Closed-walk bounds for the Γ-matrix Kitaev model on a modulated diamond lattice, K = (3, 3, 2, 1)

Spins 3/2, each with five anticommuting Hermitian matrices Γ that square to 1, sit on an infinite diamond lattice with a periodic pattern of couplings. Its 3D cell has eight sites (A1, A2, B1 to B4, C1, C2), and C2(0,0,1) is C2 shifted by (0,0,1) cells. Each cell's 16 bonds form four symmetry classes:
class 1, K₁ = 3: A1–B1, A1–B2, A2–B3, A2–B4 (making three-site paths)
class 2, K₂ = 3: B1–C2(0,0,1), B2–C2(1,−1,1), B3–C1, B4–C1(1,−1,0) (making three-site paths)
class 3, K₃ = 2: B1–C1, B2–C1(1,0,0), B3–C2, B4–C2(0,−1,0) (making three-site paths)
class 4, K₄ = 1: A1–B3(1,0,1), A1–B4(0,0,1), A2–B1(0,−1,0), A2–B2 (making three-site paths)
A site uses a different Γ for each of its bonds in H = Σ K ΓᵢΓⱼ. Bound the ground-state energy per site, e, without assuming a flux sector.

Bounds are rounded outwards (lower ones down, upper ones up), and any percentage after “over” down. Gaps come from the printed bounds.

Kitaev's mapping turns H into free Majorana fermions with conserved bond signs uᵢⱼ = −uⱼᵢ = ±1. For the best signs, e = −⟨|ε|⟩/2, averaged over the eigenvalues ε of Mᵢⱼ = iKuᵢⱼ. Row sums show |ε| ≤ 10. The moments μₙ = ⟨εⁿ⟩ count closed walks, and odd loops cancel against their reverses. Let w₁, w₂, w₃, w₄ be the mean product of iu around these loops, from −1 (π flux) to 1:
w₁: A2–B3–C1–B2(−1,0,0)–C2(0,−1,1)–B1(0,−1,0), four hexagons a cell
w₂: A1–B1–C1–B3–A2–B2, four hexagons a cell
w₃: A2–B2–C1(1,0,0)–B4(0,1,0)–C2–B3, four hexagons a cell
w₄: A1–B2–A2–B1(0,−1,0)–C2(0,−1,1)–B4(0,0,1), four hexagons a cell
With ΣK² = 20 at A1, 23 at B1 and 26 at C1,
  μ₂ = 23
  μ₄ = 888
  μ₆ = 40286 + 972w₁ + 972w₂ + 432w₃ + 108w₄
  μ₈ = 1982722 + 129600w₁ + 121824w₂ + 63360w₃ + 15840w₄ + 18468v
where −1 ≤ v ≤ 1 averages the 24 further loops a cell that 8 steps can trace.

Cauchy–Schwarz gives e ≥ −√μ₂/2 ≥ −2.3980. An even polynomial that touches t = |ε| from above at 3 and 7 uses more:
  53361 + 9223t² − 137t⁴ + t⁶ − 42000t = (t − 3)²(t − 7)²(121 + 20t + t²) ≥ 0.
Averaging gives 42000⟨|ε|⟩ ≤ 184120 + 972w₁ + 972w₂ + 432w₃ + 108w₄, which is at most 186604, at w₁ = 1, w₂ = 1, w₃ = 1 and w₄ = 1. So e ≥ −46651/21000 > −2.2215.

For a trial sector, take u = 1 along each bond as listed, but −1 on A1–B1, B3–C1, A1–B4(0,0,1) and A2–B1(0,−1,0), repeated in every cell. Then w₁ = 1, w₂ = 1, w₃ = 1 and w₄ = 1, and this sector has μ₄ = 888 and μ₆ = 42770. Hölder's inequality gives e ≤ −√(μ₂³/μ₄)/2 ≤ −1.8507, and polynomials under |ε| of degree 8, 12 and 32 give −2.0457, −2.1057 and −2.1552. An uncertified band sum is −2.1621.

Any even polynomial above |ε| on [0, 10] bounds e from below once every loop is given its worst flux. A linear program picks one of each degree, and Sturm's theorem checks it. The last two columns describe the uncertified optimum, and like the gap they use the loop relations.
degree | loop types | e ≥ | with loop relations | relative gap to −2.1552 | touches at t | w₁, w₂, w₃, w₄
2 | 0 | −2.3980 | −2.3980 | 11% | 4.8 | –
4 | 0 | −2.3044 | −2.3044 | 6.9% | 4.3, 10.0 | –
6 | 4 | −2.2194 | −2.2194 | 3.0% | 3.2, 7.2 | 1, 1, 1, 1
8 | 13 | −2.2088 | −2.2047 | 2.3% | 3.0, 6.8, 10.0 | 1, 1, 1, 1
10 | 61 | −2.1947 | −2.1859 | 1.4% | 2.5, 5.7, 8.1 | 1, 1, 1, 1
12 | 283 | −2.1943 | −2.1814 | 1.2% | 2.3, 5.4, 7.8, 10.0 | 1, 1, 1, 1
The 7276 loop relations at degree 12 are among the linear inequalities that follow when two loops' signs fix that of a third.

The best lower bound is the table's entry for degree 12 with loop relations, from a separate polynomial that isn't printed. So −2.1814 ≤ e ≤ −2.1552. At degree 12 with the loop relations, w₁ ≤ −0.59 would force e ≥ −2.1550, so over 20% of those hexagons have zero flux; and w₂ ≤ −0.48 would force e ≥ −2.1549, so over 26% of those hexagons have zero flux. The 0.0262 between the bounds is too wide for this energy argument to fix the sign of w₁, w₂ or w₃. Only w₁, w₂ and w₃ were tested in this way.